Blume–Emery–Griffiths model on the Kekulé-distorted honeycomb lattice, with J₁, J₂, J₃, K₁, h and D

The infinite Kekulé-distorted honeycomb lattice has sites (0,−2), (2,−2), (−2,0), (2,0), (−2,2), (0,2), repeated with periods (7,0) and (0,7), with metric R² = x² + xy + y². Each site has a spin S = 0 or ±1, and H = Σ J SᵢSⱼ + Σ K Sᵢ²Sⱼ² + Σ D Sᵢ² − Σ h Sᵢ, counting each pair once, with couplings labelled by symmetry class.

class | R² | example | pairs per site
1 | 4 | (2,0) to (0,2) | 1
2 | 9 | (2,0) to (5,0) | 1/2
3 | 12 | (−2,0) to (0,2) | 1

Bound the ground-state energy per site, E₀, for (J₁, J₂, J₃, K₁, h, D) = (3, 1, 2, 1, 7, 1), (3, −1, 1, 1, 5, 1) and (20, −17, −8, −16, 36, 12).

With spatial averages M = ⟨S⟩, Q = ⟨S²⟩, C = ⟨SᵢSⱼ⟩ and X = ⟨Sᵢ²Sⱼ²⟩, the energy per site is E = J₁C₁ + (1/2)J₂C₂ + J₃C₃ + K₁X₁ − hM + DQ. An inequality that holds in every state of a small cluster can be averaged over all the cluster's symmetry images. That makes it a linear constraint on these moments in any configuration, periodic or not. Below, a, b, c, … are the values on a cluster's sites, in order, and brackets give the classes of their pairs. Each step adds a constraint that the last optimum violates, and minimizes E again. The steps were picked from a wider search, with the final certificate known.

For (3, 1, 2, 1, 7, 1), E = −7M + Q + 3C₁ + (1/2)C₂ + 2C₃ + X₁. Term by term, E ≥ −25/2 at the moments (M, Q, C₁, C₂, C₃, X₁) = (1, 0, −1, −1, −1, 0).
On the site a (2,0), the integer N = a has ⟨N⟩ = M and ⟨N²⟩ = Q, so N(N−1) ≥ 0 gives L₁ = −M + Q ≥ 0. It was −1 at the last optimum; now linear programming gives E ≥ −23/2 at (1, 1, −1, −1, −1, 0).
On (2,0), (0,2) [in class 1], (a+b−1)(a+b−2) ≥ 0 gives L₂ = 1 − 3M + Q + C₁ ≥ 0. It was −2; now E ≥ −41/6 at (1/3, 1, −1, −1, −1, 0).
On (−2,0), (0,2) [in class 3], (a+b)(a+b−1) ≥ 0 gives L₃ = −M + Q + C₃ ≥ 0. It was −1/3; now E ≥ −37/6 at (1/3, 1, −1, −1, −2/3, 0).
On the sites of L₂, (a+b)(a+b−1) ≥ 0 gives L₄ = −M + Q + C₁ ≥ 0. It was −1/3; now E ≥ −11/2 at (1/2, 1, −1/2, −1, −1/2, 0).
On (2,0), (5,0) [in class 2], (a+b)(a+b−1) ≥ 0 gives L₅ = −M + Q + C₂ ≥ 0. It was −1/2; now E ≥ −21/4 at (1/2, 1, −1/2, −1/2, −1/2, 0).
On the sites of L₅, −a − b + ab ≥ −1 in all 3² states, so L₆ = 1 − 2M + C₂ ≥ 0. It was −1/2; now E ≥ −5 at (1/2, 1, −1/2, 0, −1/2, 0).
On the triangle a (2,0), b (−2,2), c (0,2) [ac, bc in class 1; ab in 3], (a+b+c)(a+b+c−1) ≥ 0 gives L₇ = −3M + 3Q + 4C₁ + 2C₃ ≥ 0. It was −3/2; now E ≥ −95/22 at (7/11, 1, −1/11, 3/11, −4/11, 0).
On the sites of L₇, −2a − 2b − c − c² + 2ab + ac + bc + a²c² + b²c² ≥ −2 in all 3³ states, so L₈ = 2 − 5M − Q + 2C₁ + 2C₃ + 2X₁ ≥ 0. It was −34/11; now E ≥ −121/46 at (13/23, 17/23, −1/23, 3/23, −4/23, 1).
On the sites of L₂, −a − b + a² + b² + ab − a²b² ≥ 0 in all 3² states, so L₉ = −2M + 2Q + C₁ − X₁ ≥ 0. It was −16/23; now E ≥ −13/6 at (1/3, 2/3, −1/3, −1/3, 1/6, 1/3).
The certificate is E + 13/6 = (1/2)L₆ + (1/6)L₇ + (5/6)L₈ + (2/3)L₉, in which no term is negative. From above, a search of periodic cells suggests S = −1 where 2x − y ≡ 1, 2, 12, 13 mod 14; otherwise S = +1 (12-site cell). Per cell SᵢSⱼ sums to −4 over 12, −2 over 6 and −4 over 12 pairs, and the moments are (1/3, 1, −1/3, −1/3, −1/3, 1), so E₀ = −13/6.
Relative to the ordering energy (a uniformly random configuration’s energy minus this one’s), 10/9 + 13/6 = 59/18, the gap went 315%, 285%, 142%, 122%, 102%, 94%, 86%, 66%, 14%, 0, and dropping one constraint reopens it to 5.1% (L₆), 10% (L₇), 66% (L₈) or 14% (L₉). The simpler choice of S = +1 where x − y ≡ 4, 5 mod 7; otherwise S = 0 (6-site cell) has moments (1/2, 1/2, 0, 0, 1/2, 0), so the certificate's nonzero term is L₇ = 1, and it lies (1/6)·1 = 1/6 above the lower bound.

For (3, −1, 1, 1, 5, 1), E = −5M + Q + 3C₁ − (1/2)C₂ + C₃ + X₁. With L₁ to L₉, E ≥ −9/4 at (1/2, 1, −1/2, 1, 3/4, 1/2).
On the sites of L₂, −a² − b² + a²b² ≥ −1 in all 3² states, so L₁₀ = 1 − 2Q + X₁ ≥ 0. It was −1/2; now E ≥ −2 at (1/2, 1/2, 0, 1, 1/2, 0).
On a (2,0), b (5,0), c (0,2), d (5,2), e (0,5), f (2,5), add these lines, whose means follow the arrows:
  −(ab + ce + df) → −3C₂
  a²c² + b²d² + e²f² → 3X₁
Over 3⁶ states the least sum is −1, so L₁₁ = 1 − 3C₂ + 3X₁ ≥ 0. It was −2; now E ≥ −11/6 at (1/3, 2/3, −1/3, 2/3, 1/6, 1/3).
On the sites of L₇, −2a − 2b − 3c + c² + 2ab + 3ac + 3bc + a²c² + b²c² ≥ −2 in all 3³ states, so L₁₂ = 2 − 7M + Q + 6C₁ + 2C₃ + 2X₁ ≥ 0. It was −2/3; now E ≥ −5/3 at (1/2, 1/2, 0, 1/3, 1/2, 0).
The certificate is E + 5/3 = (1/4)L₈ + L₉ + (1/2)L₁₀ + (1/6)L₁₁ + (1/4)L₁₂. Take S = +1 where 2x + y ≡ 2, 5, 10, 11 mod 14; otherwise S = 0 (12-site cell). Per cell SᵢSⱼ sums to 0 over 12, 2 over 6 and 6 over 12 pairs, which matches the optimum, so E₀ = −5/3.
Relative to the ordering energy, 10/9 + 5/3 = 25/9, the gap went 21%, 12%, 6.0%, 0, and dropping one constraint reopens it to 7.2% (L₈), 11% (L₉), 7.2% (L₁₀), 12% (L₁₁) or 6.0% (L₁₂). For general couplings the multipliers are (3J₂ + 6K₁ + h + 3D − 2J₁ − 5J₃)/2 on L₄, (J₂ + 2K₁ + h + D − 2J₁)/4 on L₈, (h − J₂ − J₃ − 2K₁ − D)/2 on L₉, (h − 3J₃ − D)/2 on L₁₀, −J₂/6 on L₁₁ and (2J₁ − J₂ + 2J₃ − 2K₁ − h − D)/4 on L₁₂. Varying J₃ alone, the proof holds for 1/2 ≤ J₃ ≤ 1.

For (20, −17, −8, −16, 36, 12), E = −36M + 12Q + 20C₁ − (17/2)C₂ − 8C₃ − 16X₁. With L₁ to L₁₂, E ≥ −81/2 at (0, 1, −1, 1, 1, 1).
On the sites of L₁₁, add:
  a² + b² + c² + d² + e² + f² → 6Q
  ac + bd + ef → 3C₁
  −(ab + ce + df) → −3C₂
  −(a²c² + b²d² + e²f²) → −3X₁
Over 3⁶ states the least sum is −1, so L₁₃ = 1 + 6Q + 3C₁ − 3C₂ − 3X₁ ≥ 0. It was −2; now E ≥ −235/6 at (1/3, 1, −1/3, 1, 1, 1).
The certificate is E + 235/6 = 18L₉ + 4L₁₀ + (2/3)L₁₃ + 20(1 − Q) + (13/2)(1 − C₂) + 8(1 − C₃). Take S = −1 where x − y ≡ 0 mod 3; otherwise S = +1 (18-site cell). Per cell SᵢSⱼ sums to −6 over 18, 9 over 9 and 18 over 18 pairs, which matches the optimum, so E₀ = −235/6.
Relative to the ordering energy, 8/9 + 235/6 = 721/18, the gap went 3.3%, 0, and dropping one constraint reopens it to 20% (L₉), 3.3% (L₁₀) or 3.3% (L₁₃). For general couplings the multipliers are h/2 on L₉, J₁ + K₁ on L₁₀, (2J₁ − h)/6 on L₁₃, −2K₁ − D on (1 − Q), (h − 2J₁ − J₂)/2 on (1 − C₂) and −J₃ on (1 − C₃). Varying h alone, the proof holds for 23 ≤ h ≤ 40. Below 23 the structure is beaten by S = −1 where 2x + y ≡ 2, 5, 10, 11 mod 14; otherwise S = +1 (12-site cell), with moments (0, 1, −1, 1/3, 1, 1). Above 40 it is beaten by S = +1 everywhere, with moments (1, 1, 1, 1, 1, 1).

The searches whose results were kept took 0.4 s.